Building the Kantorovich potential of seven electrons on 7 sites of a face-centred cubic lattice

A finite lattice model has seven electrons, at most two per site. With coordinates in units of 1/√2, the sites are A (2,1,0), B (1,2,0), C (1,1,1), D (2,2,1), E (1,0,2), F (0,1,2), G (1,2,2). The Coulomb pair energy 60/r is rounded to w = 60, 42, 35, 30 at squared distances r² = 1, 2, 3, 4. A pair on one site has w = 90. The mean occupations are ρ = A 1.3, B 0.4, C 0.8, D 0.6, E 1.2, F 1.4, G 1.3. A plan is a mixture of configurations (lists of occupied sites) with these means, and V is the least mean repulsion of any plan. No quantum state with these occupations has less.

The pair energies are
   A  B  C  D  E  F  G
A 90 60 60 60 35 30 35
B    90 60 60 30 35 42
C       90 60 60 60 60
D          90 35 35 60
E             90 60 42
F                90 60
G                   90

Given any potential u on the sites, call a configuration's repulsion minus its sum of u its net energy. If c is the lowest of the 393 net energies, averaging gives V ≥ c + Σ u_i ρ_i. Start from the Hartree potential Σ_j w_ij ρ_j, rounded: u = A 355, B 338, C 444, D 373, E 373, F 398, G 398. The lowest is ACDEFFG, with c = 1087 − 355 − 444 − 373 − 373 − 398 − 398 − 398 = −1652, so V ≥ −1652 + 2697.9 = 1045.9.

If every lowest configuration has at most k electrons in a set S, but ρ(S) > k, raising u on S by δ gains δ(ρ(S) − k), until a fuller configuration ties. Each step scans many sets for an S with a large gain. It lists the configurations that are lowest, then one that ties with them soonest and its present net energy.
1. S = ABE has ρ = 2.9 but gets 2 from ACDEFFG. AACEFGG has 3 there, at 1074 − 355 − 355 − 444 − 373 − 398 − 398 − 398 = −1647, so δ = 5. Now u = (360, 343, 444, 373, 378, 398, 398), c = −1662, V ≥ 1050.4.
2. S = ABCDE has ρ = 4.3 but gets 4 from AACEFGG, ACDEFFG. ABDEEFG has 5 there, at 971 − 360 − 343 − 373 − 378 − 378 − 398 − 398 = −1657, so δ = 5. Now u = (365, 348, 449, 378, 383, 398, 398), c = −1682, V ≥ 1051.9.
3. S = ABCEF has ρ = 5.1 but gets 5 from AACEFGG, ABDEEFG, ACDEFFG. ABCEEFG has 6 there, at 1046 − 365 − 348 − 449 − 383 − 383 − 398 − 398 = −1678, so δ = 4. Now u = (369, 352, 453, 378, 387, 402, 398), c = −1702, V ≥ 1052.3.
4. S = ABF has ρ = 3.1 but gets 3 from AACEFGG, ABCEEFG, ABDEEFG, ACDEFFG. ABCEFFG has 4 there, at 1064 − 369 − 352 − 453 − 387 − 402 − 402 − 398 = −1699, so δ = 3. Now u = (372, 355, 453, 378, 387, 405, 398), c = −1711, V ≥ 1052.6.
5. S = ABCD has ρ = 3.1 but gets 3 from AACEFGG, ABCEEFG, ABCEFFG, ABDEEFG, ABDEFFG, ACDEFFG. ABCDEFG has 4 there, at 1039 − 372 − 355 − 453 − 378 − 387 − 405 − 398 = −1709, so δ = 2. Now u = (374, 357, 455, 380, 387, 405, 398), c = −1717, V ≥ 1052.8.

The lowest configurations can now be mixed into ρ, and such a plan attains the bound:
probability | configuration | repulsion | sum of u
0.3 | AACEFGG | 1074 | 2791
0.3 | ACDEFFG | 1087 | 2804
0.2 | ABDEEFG | 971 | 2688
0.1 | ABCDEFG | 1039 | 2756
0.1 | ABCEFFG | 1064 | 2781
Hence V = 0.3·1074 + 0.3·1087 + 0.2·971 + 0.1·1039 + 0.1·1064 = 1052.8, which is 295.61 below the mean field, ½Σ_ij w_ij ρ_i ρ_j = 1348.41. Relative to that 295.61, the gap was 2.3% initially, 0.81% after step 1, 0.17% after step 3 and 0.068% after step 4.

A state with this density exceeds V by its mean net energy above c. The next configurations are AABEFFG (1 above), AACEFFG (1 above), AADEFFG (1 above), ABCEFGG (1 above), ABCDEFF (4 above) and ABCCEFG (5 above), which ties with two others. So any state with this density, quantum or classical, whose repulsion is at most 1052.9 has at least 90% of its probability on the seven lowest ones.